Weighted clusters for the spin-1/2 XY model in a field on a four-coordinated hexagonal net, J = (0.6, 1), Δ = 0, h = 0.6

Spins 1/2 sit on an infinite four-coordinated hexagonal net. Its 3D cell has six sites (A1 to A6), and A3(−1,0,−1) is A3 shifted by (−1,0,−1) cells. Each cell's twelve bonds form two symmetry classes:
class 1, J₁ = 0.6: A1–A2, A1–A5, A2–A3(−1,0,−1), A3–A4, A4–A6, A5–A6(−1,0,0) (making chains)
class 2, J₂ = 1: A1–A3, A1–A6(0,1,−1), A2–A4(0,1,0), A2–A5(0,1,−1), A3–A6(0,1,1), A4–A5(0,0,1) (making chains)
H = Σ J (SˣᵢSˣⱼ + SʸᵢSʸⱼ + Δ SᶻᵢSᶻⱼ) − h Σ Sᶻᵢ counts each bond once, with Δ = 0, h = 0.6 and ħ = 1. Bound the ground-state energy per site, e.

Bounds are rounded outwards (lower ones down, upper ones up). Unless stated otherwise, gaps and percentages come from the printed numbers.

Let t₁, t₂ be the means of ⟨SˣSˣ + SʸSʸ⟩ over each class, z₁, z₂ those of ⟨SᶻSᶻ⟩ over each class and m that of ⟨Sᶻ⟩ over the sites. Then e = 0.6 t₁ + t₂ − 0.6 m. Let each bond take the field 0.1875 |J| from each end. One bond splits by its total Sᶻ, with levels −0.3, 0.3, −0.1125, 0.1125 in class 1; −0.5, 0.5, −0.1875, 0.1875 in class 2. Term by term, e ≥ −0.3 − 0.5 = −0.8000.

Any state bounds e from above. These repeat a unit along the given cell vectors, perhaps with commuting or disjoint gates on top, so that interval arithmetic can evaluate them on the infinite lattice.
optimized unit | repeated by | e ≤
24 unentangled spins | (1,0,0) (0,1,0) (0,0,4) | −0.4192
24 spins with 48 commuting gates exp(−iθSᶻSᶻ), one a bond, in local axes | (1,0,0) (0,1,0) (0,0,4) | −0.4433
two 12-site clusters | (1,0,0) (0,1,0) (0,0,4) | −0.4394
two 12-site clusters joined by four 4-site, two 3-site and one 2-site gate | (1,0,0) (0,1,0) (0,0,4) | −0.4454

For Anderson's cluster bound, spread one cell's total couplings, 3.6 for t₁, 6 for t₂, 0 for z₁, 0 for z₂ and −3.6 for m, over the matching terms in a cluster, to make an operator W. Averaged over its symmetry copies, ⟨W⟩ = 6e in the ground state, so e ≥ λ/6 for its lowest eigenvalue λ. The weights can be tuned, and other terms added with weights that cancel over equivalent places, since neither changes that average. These are six of 50 clusters tried with tuned weights, each the best trade-off of bound and simplicity in its size range, except V, picked as a weaker contrast:
I, a class-2 bond with four of its six neighbours: A1, A3, A4, A5, A6(0,1,1), A6(0,1,−1)
II, a class-2 bond with its six neighbours: A1, A3, A4, A5, A6(0,1,1), A6(0,1,−1), A2, A2(1,0,1)
III, a 7-site ring with two of its 14 neighbours: A1, A2, A4(0,1,0), A6(0,1,0), A3(0,0,−1), A4(0,0,−1), A5, A3, A6(0,1,−1)
IV, a 7-site ring with four of its 14 neighbours: A1, A2, A4(0,1,0), A6(0,1,0), A3(0,0,−1), A4(0,0,−1), A5, A3, A6(0,1,−1), A1(0,0,1), A1(0,0,−1)
V, a class-2 bond with its six neighbours and four further sites: A1, A3, A4, A5, A6(0,1,1), A6(0,1,−1), A2, A2(1,0,1), A4(0,1,0), A5(1,1,0), A4(0,0,−1), A5(0,0,1)
VI, a 7-site ring with six of its 14 neighbours: A1, A2, A4(0,1,0), A6(0,1,0), A3(0,0,−1), A4(0,0,−1), A5, A3, A6(0,1,−1), A1(0,0,1), A1(0,0,−1), A2(1,0,0), A5(1,1,0)

The table has certified lower bounds on e, with the number of free weights in brackets. The gap is from a row's best bound to the best trial state's energy, relative to that energy's magnitude, 0.4454.
cluster | sites | bonds by class | equal weights | tuned weights | added pair terms | added three-site terms | gap | seconds
I | 6 | 2+3 | −0.5862 | −0.5402 (4) | none free | −0.5400 (5) | 21% | 0.4
II | 8 | 4+3 | −0.5869 | −0.5187 (7) | −0.5170 (11) | −0.5168 (29) | 16% | 1
III | 9 | 4+5 | −0.5336 | −0.5073 (10) | −0.4945 (20) | −0.4929 (68) | 11% | 3
IV | 11 | 4+7 | −0.5271 | −0.4943 (13) | −0.4785 (33) | −0.4752 (153) | 6.7% | 37
V | 12 | 4+7 | −0.5517 | −0.5118 (13) | −0.4711 (35) | −0.4695 (142)* | 5.4% | 56
VI | 13 | 6+7 | −0.5379 | −0.4898 (16) | −0.4717 (52) | not run | 5.9% | 24
A * marks a search that stopped early. On V, tuned weights close 38% of the gap from −0.5517, added pair terms 38% and added three-site terms 1.5%.

Number the sites of IV from 1 to 11. Each row's terms share its weight evenly.
for | terms | equal weight | mean in a ground state of that W | tuned weight
t₁ | 1–2, 1–7 | 1.8 | −0.223 | 1.8
t₁ | 3–4, 5–6 | 1.8 | −0.347 | 1.8
t₂ | 1–8, 1–9 | 12/7 | −0.258 | 0.52
t₂ | 2–3, 6–7 | 12/7 | −0.162 | 2.43
t₂ | 4–5 | 6/7 | −0.177 | 2.2
t₂ | 4–10, 5–11 | 12/7 | −0.261 | 0.85
z₁ | 1–2, 1–7 | 0 | −0.051 | −0.14
z₁ | 3–4, 5–6 | 0 | −0.105 | 0.14
z₂ | 1–8, 1–9 | 0 | −0.065 | 0.97
z₂ | 2–3, 6–7 | 0 | 0.027 | −1.4
z₂ | 4–5 | 0 | −0.022 | −0.76
z₂ | 4–10, 5–11 | 0 | −0.041 | 1.19
m | 1 | −18/55 | 0.003 | −0.62
m | 2, 7 | −36/55 | 0.318 | −0.4
m | 3, 6 | −36/55 | 0.170 | −0.5
m | 4, 5 | −36/55 | 0.073 | −1.39
m | 8, 9 | −36/55 | 0.363 | −0.28
m | 10, 11 | −36/55 | 0.325 | −0.41
Equal weights let m be 0.003 on site 1 but 0.363 on the equivalent site 8. Tuning gives these two terms the weights −0.62 and −0.14, and both means become 0.146 in a mixture of the tuned W's lowest states. For total Sᶻ = 1/2, 3/2, 5/2, 7/2, 9/2, W's lowest levels are −2.9500, −2.9658, −2.9665, −2.8890, −2.4566, and no other sector goes below the least of them. With these rounded weights, interval Cholesky factorization proves W ≥ −2.9665, so e ≥ −0.4945. The table's −0.4943 comes from a separate certificate, with the weights tuned to seven decimals.

That optimum still tells apart operators that the lattice makes equivalent. Added terms equalize the sets (a), (b) and (c) in turn, each the best of up to four tried, using six of the 20 further free weights.
set | added terms | mean just before its turn | weight
(a) | SˣSˣ + SʸSʸ on 1–3, 1–6 | 0.129 | −0.972
(a) | SˣSˣ + SʸSʸ on 2–4, 5–7 | 0.131 | −0.725
(a) | SˣSˣ + SʸSʸ on 2–9, 7–8 | 0.186 | 0.615
(a) | SˣSˣ + SʸSʸ on 3–10, 6–11 | 0.186 | 1.082
(b) | SˣSˣ + SʸSʸ on 1–4, 1–5 | −0.021 | −1.087
(b) | SˣSˣ + SʸSʸ on 4–8, 5–9 | 0.050 | 0.693
(b) | SˣSˣ + SʸSʸ on 8–10, 9–11 | −0.009 | 0.394
(c) | Sᶻ₅Sᶻ₁₀, Sᶻ₄Sᶻ₁₁ | 0.003 | 0.395
(c) | Sᶻ₈Sᶻ₉ | −0.046 | −0.395
The 18 earlier weights are now 1.304, 2.296, 2.075, −0.189, 1.185, 2.929, 0.375, −0.375, −0.588, 0.605, 1.011, −1.028, −0.776, −0.356, −0.337, −1.842, −0.056, −0.233. With this rounding, W ≥ −2.8911, so e ≥ −0.4819, a gain of 0.0126. With unrounded weights, the three steps bring 53.2%, 35.5% and 11.3% of the gain. The table's −0.4785 comes from a separate certificate, with all 33 free weights tuned to seven decimals.

The best lower bound is the table's entry for V with added three-site terms, whose certificate isn't printed. So −0.4695 ≤ e ≤ −0.4454, which is 0.0262 to 0.0503 below the unentangled state's −0.4192. Diagonalizing 12 sites with periods (1,0,0) (0,1,0) (0,0,2) gives an uncertified −0.3651, which the upper bound rules out for the infinite lattice.
uncertified mean | optimum of cluster V | best trial state | difference × coefficient in e
t₁ | −0.1635 | −0.1453 | 0.0109
t₂ | −0.2732 | −0.2536 | 0.0196
z₁ | 0.0038 | 0.0193 | 0.0000
z₂ | −0.0336 | −0.0156 | 0.0000
m | 0.1634 | 0.1745 | −0.0067
The last column adds up to 0.0238, which differs from cluster V's gap of 0.0241 owing to rounding.

Retuning cluster IV, without added terms, at other values of h gives these bounds, beside some of its uncertified means:
h | e ≥ | m
0 | −0.4521 | 0.00
0.2 | −0.4569 | 0.05
0.4 | −0.4697 | 0.09
0.8 | −0.5291 | 0.21
1 | −0.5764 | 0.26
1.4 | −0.7063 | 0.40
Used as a trial state at another h, the original ground state has energy e + (−m)(h − 0.6), which can't be below that row's bound. Since e ≤ −0.4454, h = 1.4 gives m ≤ (−0.7063 + 0.4454)/(−0.8) ≤ 0.327 and h = 0 gives m ≥ (−0.4521 + 0.4454)/0.6 ≥ −0.012.